When does a Dirac level dive? Critical couplings of the softened Coulomb field 1/(0.02 + √(r² + 0.0004))

In the continuum in three dimensions (ħ = c = 1, unit mass), the radial Dirac equations are G′ + κG/r = (1 + E − V)F and F′ − κF/r = (1 − E + V)G. Here V = −ζf, with f = 1/(0.02 + √(r² + 0.0004)). For κ = −1, 1 and −2, bound the ζ at which the lowest level reaches the lower continuum, E = −1. Errors are relative to that ζ.

Bounds are rounded outwards (lower ones down, upper ones up). Errors come from the printed numbers.

At E = −1, eliminating F leaves the form ∫[(G′ + κG/r)²/(ζf) + (2 − ζf)G²] dr, which is positive until the level dives. Completing the square with any y(r) gives ζ ≥ inf L, where L = (2 + y′ − 2κy/r)/((1 + y²)f). Setting the form to zero for a trial G, with averages in G², gives ζ ≤ (1 + √(1 + PK))/P, with P = ⟨f⟩ and K = ⟨(G′/G + κ/r)²/f⟩. From a simple start, and with coefficients from convex optimization, each step adds the term that does best and can be rounded and proved in interval arithmetic, with near ties going to the shorter formula. A few of the others, picked by rank, are compared with it, using unrounded and uncertified optima. The tables give L at a few radii, the lower bound's error, and the time to round and prove it. Errors are measured from the middle of a validated node count's interval.

Take κ = −1.
1. With y = 0.9, L = (2 + 1.8/r)/(1.81f) ≥ 1.32, tightest at r ≈ 0.14.
2. Adding ln(1 + 50r) removes 90% of the error. That gain would be 97% as large with 1/(0.2 + r) and 50% with r e^(−20r). The constant drops out. With y = 0.37 ln(1 + 50r), y′ + 2y/r = 0.74(ln(1 + 50r)/r + 25/(1 + 50r)) and L ≥ 1.551, tightest at r ≈ 0.16.
3. Adding ln(1 + 2r) removes 70% of the error. That gain would be 97% as large with √r and 36% with r e^(−20r). With y = 0.35 ln(1 + 50r) + 0.212 ln(1 + 2r), y′ + 2y/r = 0.7(ln(1 + 50r)/r + 25/(1 + 50r)) + 0.424(ln(1 + 2r)/r + 1/(1 + 2r)) and L ≥ 1.5684, tightest at r ≈ 0.063 and 0.32.
4. Adding r e^(−10r) removes 56% of the error. That gain would be 96% as large with r/(0.01 + r²) and 4.7% with r/√(0.01 + r²). With y = 0.32 ln(1 + 50r) + 0.389 ln(1 + 2r) + 0.624r e^(−10r), y′ + 2y/r = 0.64 ln(1 + 50r)/r + 16/(1 + 50r) + 0.778(ln(1 + 2r)/r + 1/(1 + 2r)) + 0.624(3 − 10r)e^(−10r) and L ≥ 1.5725, tightest at r ≈ 0.055, 0.24 and 0.65.
A node count gives 1.57577 < ζ < 1.57578.
step | L(0.02) | L(0.071) | L(0.18) | L(0.42) | L(1) | error | time
1 | 2.45 | 1.42 | 1.33 | 1.53 | 2.14 | 16% | 20 ms
2 | 1.672 | 1.559 | 1.552 | 1.582 | 1.726 | 1.6% | 50 ms
3 | 1.6466 | 1.5687 | 1.5711 | 1.5701 | 1.6210 | 0.47% | 90 ms
4 | 1.6328 | 1.5736 | 1.5732 | 1.5734 | 1.5787 | 0.21% | 0.2 s
G = r e^(−6.3r) has P ≈ 5.14045 and K = ⟨6.3²/f⟩ ≈ 10.2926, so ζ ≤ 1.623 (3.0%). G = r² e^(−12r^(1/3)) has P ≈ 5.03107 and K = ⟨(1/r − 4/r^(2/3))²/f⟩ ≈ 9.40591, so ζ ≤ 1.5805 (0.30%).

Take κ = 1.
1. With y = −0.9, L = (2 + 1.8/r)/(1.81f) ≥ 1.32, tightest at r ≈ 0.14.
2. Adding 1/√r removes 87% of the error. That gain would be 92% as large with r/(0.1 + r). With y = 0.4 − 0.472/√r, y′ − 2y/r = −0.8/r + 1.18/r^(3/2) and L ≥ 1.72, tightest at r ≈ 0.052 and 0.28.
3. Adding r e^(−5r) removes 69% of the error. That gain would be 85% as large with r/(0.04 + r²). With y = 0.7 − 0.51/√r − 2.2r e^(−5r), y′ − 2y/r = −1.4/r + 1.275/r^(3/2) + (2.2 + 11r)e^(−5r) and L ≥ 1.762, tightest at r ≈ 0.057 and 0.17.
A node count gives 1.78121 < ζ < 1.78122.
step | L(0.02) | L(0.058) | L(0.14) | L(0.33) | L(1) | error | time
1 | 2.45 | 1.48 | 1.33 | 1.44 | 2.14 | 26% | 20 ms
2 | 1.901 | 1.722 | 1.743 | 1.727 | 2.416 | 3.4% | 70 ms
3 | 1.920 | 1.762 | 1.763 | 1.774 | 1.944 | 1.1% | 0.1 s
G = r² e^(−9.2r) has P ≈ 4.08557 and K = ⟨(3/r − 9.2)²/f⟩ ≈ 11.1112, so ζ ≤ 1.92 (7.8%). G = r^(5/2) e^(−13r^(1/3)) has P ≈ 3.72001 and K = ⟨(3.5/r − 13/(3r^(2/3)))²/f⟩ ≈ 8.30578, so ζ ≤ 1.7871 (0.33%).

Take κ = −2.
1. With y = 0.9, L = (2 + 3.6/r)/(1.81f) ≥ 2.44, tightest at r ≈ 0.20.
2. Adding ln(1 + 50r) removes 95% of the error. That gain would be 93% as large with r/(0.2 + r). The constant drops out. With y = 0.358 ln(1 + 50r), y′ + 4y/r = 1.432 ln(1 + 50r)/r + 17.9/(1 + 50r) and L ≥ 2.6412, tightest at r ≈ 0.33.
3. Adding r/(0.1 + r) removes 35% of the error. That gain would be 69% as large with r e^(−5r). With y = 0.42 ln(1 + 50r) − 0.219r/(0.1 + r), y′ + 4y/r = 1.68 ln(1 + 50r)/r + 21/(1 + 50r) − 10.95(1 + 8r)/(1 + 10r)² and L ≥ 2.6445, tightest at r ≈ 0.072 and 0.42.
A node count gives 2.65072 < ζ < 2.65073.
step | L(0.04) | L(0.11) | L(0.23) | L(0.46) | L(1) | error | time
1 | 3.29 | 2.53 | 2.45 | 2.61 | 3.16 | 7.9% | 20 ms
2 | 2.6510 | 2.6488 | 2.6441 | 2.6465 | 2.7312 | 0.36% | 40 ms
3 | 2.6673 | 2.6482 | 2.6497 | 2.6448 | 2.6916 | 0.23% | 0.1 s
G = r² e^(−9.3r) has P ≈ 4.12485 and K = ⟨9.3²/f⟩ ≈ 25.0598, so ζ ≤ 2.720 (2.6%). G = r³ e^(−15r^(1/3)) has P ≈ 3.48483 and K = ⟨(1/r − 5/r^(2/3))²/f⟩ ≈ 19.2412, so ζ ≤ 2.6542 (0.13%).

The local and trial bounds alone prove that κ = −1 dives before κ = 1, and prove that κ = 1 dives before κ = −2. With ζ = Z/137, they put the critical charge for κ = −1 between 215.4 and 216.6.